Density-matrix bounds for the chlorite ion (ClO₂⁻) as the Cl–O1 bond stretches, (4e, 4o)

The model geometry is C2v, with these bond lengths in Å: each Cl–O 1.60. Angle: O1–Cl–O2 118°. From there Cl–O1 is set to r = 1.4, 1.6, 1.9, 2.3, 2.7, 3.2 and 4 Å, the pieces moving rigidly. At each point H is the Coulomb Hamiltonian of 4 electrons in the 4 natural orbitals of a ¹A′ CASSCF/cc-pVDZ solution, with 15 inner orbitals (11 a′, 4 a″) kept full. This finite model is defined by its integrals in double precision, and its lower bounds say nothing about the continuum.

Orbitals at 1.6 Å (Cs labels; main atomic weights):
1 (a′): σ(Cl–O); Cl 3p 47%, O 2p 44%
2 (a′): σ(Cl–O); O 2p 63%, Cl 3p 32%
3 (a′): σ*(Cl–O); O 2p 56%, Cl 3p 26%
4 (a′): σ*(Cl–O); Cl 3p 43%, O 2p 42%

E(r) is H's lowest singlet eigenvalue, in millihartree (mEh) from −609.011 hartree. The correlation energy will mean its depth below the restricted Hartree–Fock solution of H that is reached from Φ, the closed-shell determinant of these orbitals with most weight in that state. How do the lower bounds hold up along this path, and do MP2 or coupled cluster fall below them?

Energy bounds are rounded outwards (lower ones down, upper ones up), and MP2, CCSD and CCSD(T) energies towards E. The bounds' gaps, and the percentages that follow, come from the printed numbers, and are rounded up where marked ≤.

⟨H⟩ is linear in the one- and two-electron density matrices (the moments), so its minimum under conditions that every state obeys is a lower bound, here certified in interval arithmetic. The minimizing moments are called the optimum. With annihilators a, occupations n = a†a and their total N, ⟨B†B⟩ ≥ 0 for any linear combination B of monomials aa (D), a†a† (Q) or a†a (G). For aaa (T1) or a†aa (T2), the three-electron terms cancel in ⟨B†B + BB†⟩ ≥ 0. The moments are spin-invariant, and obey the sum rules ⟨X(N − 4)⟩ = ⟨XS_z⟩ = 0 for X = 1 or a†a.

Full CI gives the trial state Ψ (¹A′), which is numerically exact, so the gaps below are the lower bounds' own slack.
r | natural occupations | weight of Φ | correlation energy | E ≤
1.4 Å | 1.98 1.96 0.04 0.01 | 0.97 | 42.1 | −9.200
1.6 Å | 1.96 1.96 0.05 0.03 | 0.96 | 50.5 | −50.688
1.9 Å | 1.96 1.91 0.09 0.04 | 0.94 | 60.8 | −44.920
2.3 Å | 1.95 1.73 0.27 0.05 | 0.85 | 94.1 | −13.939
2.7 Å | 1.96 1.34 0.66 0.04 | 0.66 | 157 | −3.021
3.2 Å | 1.96 1.09 0.91 0.04 | 0.54 | 193 | 2.954
4 Å | 1.96 1.01 0.99 0.04 | 0.50 | 197 | 8.103

Lower bounds, with each gap as a share of the correlation energy:
r | DQ | DQG | DQG+T1 | DQG+T1+T2
1.4 Å | −20.69 (27%) | −9.370 (0.40%) | −9.204 (0.0095%) | −9.201 (≤ 0.0024%)
1.6 Å | −74.2 (47%) | −51.130 (0.88%) | −50.698 (0.020%) | −50.689 (≤ 0.0020%)
1.9 Å | −70.9 (43%) | −45.637 (1.2%) | −44.933 (0.021%) | −44.921 (≤ 0.0017%)
2.3 Å | −177.2 (173%) | −17.24 (3.5%) | −14.639 (0.74%) | −14.075 (0.14%)
2.7 Å | −197.9 (124%) | −5.78 (1.8%) | −3.228 (0.13%) | −3.073 (0.033%)
3.2 Å | −190.0 (100%) | 1.238 (0.89%) | 2.930 (0.012%) | 2.953 (≤ 0.00052%)
4 Å | −181.8 (96%) | 7.102 (0.51%) | 8.101 (≤ 0.0011%) | 8.102 (≤ 0.00051%)
mean seconds | 0.02 | 0.04 | 0.04 | 0.1

Next is the DQG optimum, uncertified. An eigenvalue is the least value of a condition's mean square over B with coefficients of norm 1 (– if above −10⁻⁵).
r | DQG gap | largest difference from Ψ's occupations | T1 eigenvalue | T2 eigenvalue | gap closed by T1
1.4 Å | 0.170 | 0.0002 | −0.00026 | −0.00038 | 98%
1.6 Å | 0.442 | 0.0012 | −0.00082 | −0.0012 | 98%
1.9 Å | 0.717 | 0.0013 | −0.0019 | −0.0032 | 98%
2.3 Å | 3.301 | 0.0064 | −0.0092 | −0.014 | 79%
2.7 Å | 2.759 | 0.014 | −0.0085 | −0.015 | 92%
3.2 Å | 1.716 | 0.045 | −0.0083 | −0.015 | 99%
4 Å | 1.001 | 0.061 | −0.0081 | −0.015 | 99.8%

At 1.6 Å, Ψ has the leading weights |2200⟩ 0.961, |1111⟩ 0.017, |2020⟩ 0.0083 (digits are occupations of that point's natural orbitals, in order). The DQG optimum violates T1, for example on orbitals 1, 2 [σ(Cl–O)] and 3, 4 [σ*(Cl–O)]. Take B₁ = a₄↑a₁↓a₁↑ and B₂ = a₃↑a₂↓a₁↑ (braces are anticommutators).
rounded mean of | Ψ | DQG
{B₁†, B₁} = n₁↑n₁↓n₄↑ + (1−n₁↑)(1−n₁↓)(1−n₄↑) = 1 − n₁↑ − n₁↓ − n₄↑ + n₁↑n₁↓ + n₁↑n₄↑ + n₁↓n₄↑ | 0.01231 | 0.01447
{B₂†, B₂} = n₁↑n₂↓n₃↑ + (1−n₁↑)(1−n₂↓)(1−n₃↑) | 0.00772 | 0.00692
{B₁†, B₂} = [n₁↑ + (1−n₁↑)]a†₁↓a†₄↑a₃↑a₂↓ = a†₁↓a†₄↑a₃↑a₂↓ | −0.00968 | −0.01032
In the last column the cross term's size exceeds the Cauchy–Schwarz limit √(0.01447×0.00692) = 0.01001. For B = 2B₁ + 3B₂, ⟨B†B + BB†⟩ = 4×0.01447 + 9×0.00692 − 12×0.01032 = −0.00368, against 0.00256 in Ψ. Alone, this 2×2 block gives E ≥ −51.072, closing 13% of the gap.

That optimum also violates T2, for example on orbitals 1, 2 [σ(Cl–O)] and 3, 4 [σ*(Cl–O)]. Take B₁ = a†₂↓a₄↓a₁↑ and B₂ = a†₂↓a₃↓a₂↑.
rounded mean of | Ψ | DQG
{B₁†, B₁} = n₁↑(1−n₂↓)n₄↓ + (1−n₁↑)n₂↓(1−n₄↓) = n₂↓ − n₁↑n₂↓ + n₁↑n₄↓ − n₂↓n₄↓ | 0.01236 | 0.01447
{B₂†, B₂} = n₂↑(1−n₂↓)n₃↓ + (1−n₂↑)n₂↓(1−n₃↓) | 0.00777 | 0.00692
{B₁†, B₂} = [(1−n₂↓) + n₂↓]a†₁↑a†₄↓a₃↓a₂↑ = a†₁↑a†₄↓a₃↓a₂↑ | −0.00968 | −0.01032
In the last column the cross term's size exceeds the Cauchy–Schwarz limit √(0.01447×0.00692) = 0.01001. For B = 2B₁ + 3B₂, ⟨B†B + BB†⟩ = 4×0.01447 + 9×0.00692 − 12×0.01032 = −0.00368, against 0.00321 in Ψ. Alone, this 2×2 block gives E ≥ −51.083, closing 11% of the gap.

At 2.3 Å, where the DQG gap is largest in mEh, Ψ has the leading weights |2200⟩ 0.845, |2020⟩ 0.127, |0202⟩ 0.016. The DQG optimum violates T1, for example on orbitals 1 [σ(Cl–O2)], 2 [mixed], 3 [σ*(Cl–O1)] and 4 [σ*(Cl–O2)]. Take B₁ = a₃↓a₃↑a₁↑ and B₂ = a₄↑a₃↓a₂↑.
rounded mean of | Ψ | DQG
{B₁†, B₁} = n₁↑n₃↑n₃↓ + (1−n₁↑)(1−n₃↑)(1−n₃↓) = 1 − n₁↑ − n₃↑ − n₃↓ + n₁↑n₃↑ + n₁↑n₃↓ + n₃↑n₃↓ | 0.144 | 0.135
{B₂†, B₂} = n₂↑n₃↓n₄↑ + (1−n₂↑)(1−n₃↓)(1−n₄↑) | 0.004 | 0.004
{B₁†, B₂} = −[n₃↓ + (1−n₃↓)]a†₁↑a†₃↑a₄↑a₂↑ = −a†₁↑a†₃↑a₄↑a₂↑ | 0.021 | 0.030
In the last column the cross term's size exceeds the Cauchy–Schwarz limit √(0.135×0.004) = 0.023. For B = B₁ − 4B₂, ⟨B†B + BB†⟩ = 0.135 + 16×0.004 − 8×0.030 = −0.041, against 0.040 in Ψ. Alone, this 2×2 block gives E ≥ −16.84, closing 12% of the gap.

That optimum also violates T2, for example on orbitals 1 [σ(Cl–O2)], 2 [mixed], 3 [σ*(Cl–O1)] and 4 [σ*(Cl–O2)]. Take B₁ = a†₁↓a₄↓a₂↑ and B₂ = a†₂↓a₃↓a₂↑.
rounded mean of | Ψ | DQG
{B₁†, B₁} = (1−n₁↓)n₂↑n₄↓ + n₁↓(1−n₂↑)(1−n₄↓) = n₁↓ − n₁↓n₂↑ − n₁↓n₄↓ + n₂↑n₄↓ | 0.146 | 0.135
{B₂†, B₂} = n₂↑(1−n₂↓)n₃↓ + (1−n₂↑)n₂↓(1−n₃↓) | 0.006 | 0.003
{B₁†, B₂} = −[n₂↑ + (1−n₂↑)]a†₂↓a†₄↓a₃↓a₁↓ = −a†₂↓a†₄↓a₃↓a₁↓ | 0.021 | 0.030
In the last column the cross term's size exceeds the Cauchy–Schwarz limit √(0.135×0.003) = 0.020. For B = B₁ − 4B₂, ⟨B†B + BB†⟩ = 0.135 + 16×0.003 − 8×0.030 = −0.057, against 0.074 in Ψ. Alone, this 2×2 block gives E ≥ −16.91, closing 10% of the gap.

At 4 Å, Ψ has the leading weights |2200⟩ 0.495, |2020⟩ 0.481, |0202⟩ 0.010. The DQG optimum violates T1, for example on orbitals 1 [σ(Cl–O2)], 2, 3 [mixed] and 4 [σ*(Cl–O2)]. Take B₁ = a₄↑a₂↓a₂↑ and B₂ = a₃↑a₂↑a₁↓.
rounded mean of | Ψ | DQG
{B₁†, B₁} = n₂↑n₂↓n₄↑ + (1−n₂↑)(1−n₂↓)(1−n₄↑) = 1 − n₂↑ − n₂↓ − n₄↑ + n₂↑n₂↓ + n₂↑n₄↑ + n₂↓n₄↑ | 0.4917 | 0.4644
{B₂†, B₂} = n₁↓n₂↑n₃↑ + (1−n₁↓)(1−n₂↑)(1−n₃↑) | 0.0019 | 0.0000
{B₁†, B₂} = −[n₂↑ + (1−n₂↑)]a†₂↓a†₄↑a₃↑a₁↓ = −a†₂↓a†₄↑a₃↑a₁↓ | 0.0244 | 0.0368
In the last column B₂ has a mean square of about zero, which by Cauchy–Schwarz leaves no room for such a cross term. For B = B₁ − 8B₂, ⟨B†B + BB†⟩ = 0.4644 + 64×0.0000 − 16×0.0368 = −0.1244, against 0.2229 in Ψ. Alone, this 2×2 block gives E ≥ 7.490, closing 39% of the gap.

MP2, CCSD (iterated from the CISD amplitudes) and CCSD(T) are floating-point values for the same H, on the restricted Hartree–Fock solution that Φ relaxes to. A value below a lower bound is marked with the first rung that shows it. Unmarked values lie above E.
r | HOMO–LUMO gap (hartree) | MP2 | CCSD | CCSD(T)
1.4 Å | 0.97 | 5.3 | −9.110 | −9.172
1.6 Å | 0.91 | −32.2 | −50.558 | −50.639
1.9 Å | 0.66 | −21.0 | −44.72 | −44.840
2.3 Å | 0.37 | 21.9 | −7.9 | −15.46 < DQG+T1
2.7 Å | 0.24 | 66.8 | 6.4 | −46.7 < DQG
3.2 Å | 0.16 | 93.6 | 7.5 | −202.8 < DQ
4 Å | 0.11 | 102.1 | 8.76 | −516.4 < DQ
CCSD(T) is below this H's exact energy at 2.3 Å, 2.7 Å, 3.2 Å and 4 Å, at 4 Å by at least 8.102 − (−516.4) = 524.502 mEh (266% of the correlation energy).

One point's lower bound and another's upper bound enclose E(4 Å) − E(1.6 Å), which the trial energies put at 58.791.
conditions | at least | at most | width over that
DQG | 7.102 − (−50.688) = 57.79 | 8.103 − (−51.130) = 59.233 | 2.5%
DQG+T1 | 8.101 − (−50.688) = 58.789 | 8.103 − (−50.698) = 58.801 | 0.020%
DQG+T1+T2 | 8.102 − (−50.688) = 58.79 | 8.103 − (−50.689) = 58.792 | 0.0034%
DQG proves that 1.6 Å is the lowest of these points in this orbital space, whereas DQ cannot rule out 1.9 Å, 2.3 Å, 2.7 Å, 3.2 Å or 4 Å.